Diffusion coefficient of a lattice gas whose particles have two internal states

Each site of an infinite chain is empty (0) or holds one particle, in state X or Y. Strings of adjacent sites change at these rates:
X0 ⇌ 0X: 2 both ways
XY ⇌ YX: 2 both ways
X0 ⇌ 0Y: 1 both ways
0X ⇌ Y0: 1 both ways
In equilibrium the sites are independent, and 0, X, Y have probabilities 3/5, 1/5, 1/5. Particles are conserved, so there is no gap: if nothing else is conserved, hydrodynamics predicts that a wave of small wave number k relaxes at the rate Dk². Bound the Green–Kubo coefficient D.

Bounds are rounded outwards (lower ones down, upper ones up). Percentages come from the printed bounds, and the one after “at least” is rounded down.

The density is 2/5, and the particle number's variance per site is χ = 6/25. By the Varadhan–Spohn formula, Dχ is the infimum of ΣPc(d + δG)². The sum is over the forward moves, of probability P, rate c and particle displacement d, and δG is the change in any weighted count G of local patterns. G = 0 gives Dχ ≤ (3/25)(2) + (3/25) + (3/25) = 12/25, so D ≤ 2.

Upper bounds. Let N count a pattern, with * for any site. Scaling one count optimally removes b²/A, where b = ΣPc·d·δG and A = ΣPc·δG². For G = N(XY) − N(YX), the flux Pc splits by (d, δG), apart from (0, 0), as (−1, −1): 12/625, (−1, 0): 51/625, (−1, 1): 12/625, (0, −2): 18/625, (0, −1): 24/625, (1, −1): 12/625, (1, 0): 147/625, (1, 1): 12/125, (1, 2): 6/625. The distinct gains from a pattern of up to 3 sites that contains no 0, alone or less its mirror image:
G | b | A | D ≤
N(XY) | 6/125 | 88/625 | 1.932
N(XXY) | 6/625 | 528/15625 | 1.989
N(XY) − N(YX) | 12/125 | 216/625 | 1.889
N(XXY) − N(YXX) | 12/625 | 936/15625 | 1.975
Together, N(XY) − N(YX), N(X*Y) − N(Y*X) and N(XXY) − N(YXX) have A = [[5400,−2100,330], [−2100,6000,930], [330,930,936]]/15625 and b = (12/125, 0, 12/625). The weights −A⁻¹b = (−0.304, −0.0865, −0.128) remove b·A⁻¹b, and give D ≤ 1.869.

Lower bounds. Take other reversible rates a, of either sign, on the same moves, such that forward minus backward rates in a window equal h(window less its last site) − h(window less its first). Then ΣPa·δG = 0 for every G, and Cauchy–Schwarz gives Dχ ≥ (ΣPad)²/Σ(Pa²/c).
With each rule padded to 2 sites, take a = 3 for X0→0X, 3 for XY→YX, 2 for X0→0Y, −2 for 0X→Y0. Then h = 5[X] + 2[Y], where brackets test a pattern. So Dχ ≥ (21/25)²/(42/25), and D ≥ 7/4.
With each rule padded to 4 sites, take a = 11 for 0X00→00X0, 10 for 0X0X→00XX, 9 for 0X0Y→00XY, 10 for XX00→X0X0, 9 for XX0X→X0XX, 8 for XX0Y→X0XY, 9 for YX00→Y0X0, 8 for YX0X→Y0XX, 7 for YX0Y→Y0XY, 5 for 0XY0→0YX0, 7 for 0XYX→0YXX, 6 for 0XYY→0YXY, 7 for XXY0→XYX0, 9 for XXYX→XYXX, 8 for XXYY→XYXY, 6 for YXY0→YYX0, 8 for YXYX→YYXX, 7 for YXYY→YYXY, 6 for 0X00→00Y0, 8 for 0X0X→00YX, 7 for 0X0Y→00YY, 5 for XX00→X0Y0, 7 for XX0X→X0YX, 6 for XX0Y→X0YY, 4 for YX00→Y0Y0, 6 for YX0X→Y0YX, 5 for YX0Y→Y0YY, −6 for 00X0→0Y00, −5 for 00XX→0Y0X, −4 for 00XY→0Y0Y, −8 for X0X0→XY00, −7 for X0XX→XY0X, −6 for X0XY→XY0Y, −7 for Y0X0→YY00, −6 for Y0XX→YY0X, −5 for Y0XY→YY0Y. Then h = 17[*X*] − 2[*XX] − 4[*XY] + 6[*Y*] + 2[*YX] + [*YY] − [X*X] + [X*Y] − 2[XX*] + 3[XXX] + 3[XXY] + 2[XY*] − 3[XYX] − 3[XYY] + [Y*X] + 2[Y*Y] − 4[YX*] + 3[YXX] + 3[YXY] + [YY*] − 3[YYX] − 3[YYY]. So Dχ ≥ (327/125)²/(9738/625), and D ≥ 1.830.

Optimizing over all patterns, or all such rates, within a window:
sites | independent choices of a | D ≥ | D ≤ | seconds
2 | 2 | 1.750 | 1.889 | <0.01
3 | 2 | 1.750 | 1.868 | 0.01
4 | 8 | 1.831 | 1.863 | 0.09
5 | 16 | 1.834 | 1.8607 | 0.9
6 | 54 | 1.8515 | – | 0.5

So 1.8515 ≤ D ≤ 1.8607, a width of 0.49% of the upper bound. The uncorrelated estimate G = 0 is too high by at least 7.4%. With the same rates at other densities (a on 5 sites, G on 4):
density | bound from G = 0 | D ≥ | D ≤
2/29 | 2.000 | 1.979 | 1.981
2/11 | 2.000 | 1.939 | 1.946
2/3 | 2.000 | 1.619 | 1.715
6/7 | 2.000 | 1.345 | 1.558